Two-sided bounds on the ionization energies of CuBr

CuBr has a bond of 2.23 Å, with z pointing from Cu to Br. Ĥ is the Coulomb Hamiltonian of 6 electrons (58 more are frozen) in 8 orbitals: 14σ² 7π⁴ of Hartree–Fock (RHF) in def2-TZVP, and the span of their 5 most occupied MP2 natural virtuals. Its rounded integrals define a finite-basis problem, not the continuum one. Energies are in eV, with totals counted from E(RHF) = −4211.408 Eh. The Fock levels are 14σ −10.53 (81% on Br), 7π −9.78 (98% on Br), 15σ 13.72, 8π 14.94 and 3δ 17.67. Percentages are uncertified weights of orbitals on atoms and, below, of vectors in excitations i → a of the RHF determinant (only the largest are listed).

ψ is the lowest of 318 ¹A₁ states (in C₂v). Bound the vertical ionization energies I₁ ≤ I₂ ≤ …, counted within each symmetry, to ²B₂ and ²A₁ states of CuBr⁺ in the same orbitals, with trial spaces of up to n + 1 holes and n particles (1h, 2h1p, …) and sharp floors under higher levels. Bounds are rounded outwards. Widths are taken from the printed bounds; other table entries, intermediate steps and diagnostics use unrounded values.

As exceptions, the intervals for I + ε and comparisons between bounds come from the printed numbers. In the tables, the Ritz value θ₁ is an upper bound, and so is rounded up.

A converged Temple bound fixes ψ's energy at −2.1129. Counted from there, Ritz values θ_j are upper bounds on I_j. Let W be the Gram matrix of their residuals, with W₁₁ = σ₁². Let β_m be level m + 1, rounded down after an untimed diagonalization and proved by a Cholesky factorization, so that I_(m+1) ≥ β_m. If θ_m < β_m, the eigenvalues of the m×m matrix θ_j δ_jk − W_jk/√((β_m − θ_j)(β_m − θ_k)) are lower bounds on I₁ to I_m (Lehmann; Temple for m = 1).

²B₂ has 252 states, beginning with 96% 7π hole, 65% 14σ 7π → 15σ, 63% 7π² → 8π and 52% 14σ 7π → 15σ, and β₁ = 25.49, β₂ = 26.12 and β₃ = 26.35. The bare 7π hole has θ = 9.781 + 2.113, and 4.3% of its variance is from 2h1p terms; its largest part is 23% 14σ 7π² → 15σ 8π. At 4h3p, θ₁ = 10.347, θ₂ = 25.495, W₁₁ = 1.840, W₂₂ = 0.1508 and |W₁₂| = 0.03306. Temple gives I₁ ≥ 10.347 − 1.840/(25.49 − 10.347) ≈ 10.22. For m = 2 the diagonal is 10.347 − 1.840/15.773 = 10.23 and 25.495 − 0.1508/0.625 = 25.25, and the coupling 0.03306/√(15.773×0.625) = 0.0105, so I₁ ≥ 10.23 and I₂ ≥ 25.25.
space | size | ms | θ₁ | σ₁ | I₁ ≥ (m = 1) | I₁ ≥ (m = 2) | I₁ ≥ (m = 3) | I₂ without β₁
1h | 1 | 0.4 | 11.90 | 8.13 | 7.03 | – | – | –
2h1p | 12 | 0.5 | 11.77 | 7.89 | 7.22 | – | – | ≤ 26.14
3h2p | 65 | 0.7 | 10.36 | 1.52 | 10.20 | −608 | – | [10.20, 26.09]
4h3p | 162 | 2 | 10.35 | 1.36 | 10.22 | 10.23 | 10.23 | [25.25, 25.50]
5h4p | 234 | 3 | 10.3233 | 0.0656 | 10.3229 | 10.3229 | 10.3229 | [25.35, 25.50]
At 3h2p, m = 2 is 3900 times looser than Temple.

²A₁ has 258 states, beginning with 96% 14σ hole, 86% 7π² → 15σ, 45% 7π² → 15σ and 43% 14σ 7π → 8π, and β₁ = 25.69, β₂ = 26.16 and β₃ = 26.61. The bare 14σ hole has θ = 10.530 + 2.113, and 1.4% of its variance is from 2h1p terms; its largest part is 40% 14σ 7π² → 3δ². At 2h1p, Temple gives I₁ ≥ 12.594 − 8.200²/(25.69 − 12.594) ≈ 7.45.
space | size | ms | θ₁ | σ₁ | I₁ ≥ (m = 1) | I₁ ≥ (m = 2) | I₁ ≥ (m = 3)
1h | 1 | 0.4 | 12.65 | 8.27 | 7.39 | – | –
2h1p | 13 | 0.4 | 12.60 | 8.20 | 7.45 | – | –
3h2p | 66 | 0.8 | 11.10 | 1.49 | 10.94 | – | –
4h3p | 165 | 2 | 11.10 | 1.43 | 10.95 | 10.95 | 10.96
5h4p | 237 | 4 | 11.0670 | 0.0446 | 11.0668 | 11.0668 | 11.0668

The best bounds, including those from β, compare with Koopmans' theorem (ε is the Fock level, as rounded) as follows, for the distinct tabulated levels enclosed to within 2 eV:
state | largest part | I | width/I | Koopmans' −ε | I + ε
1 ²B₂ | 96% 7π hole | [10.3229, 10.3233] | 0.0039% | 9.78 | [0.5429, 0.5433]
1 ²A₁ | 96% 14σ hole | [11.0668, 11.0670] | 0.0018% | 10.53 | [0.5368, 0.5370]
2 ²B₂ | 65% 14σ 7π → 15σ | [25.49, 25.50] | 0.039% | – | –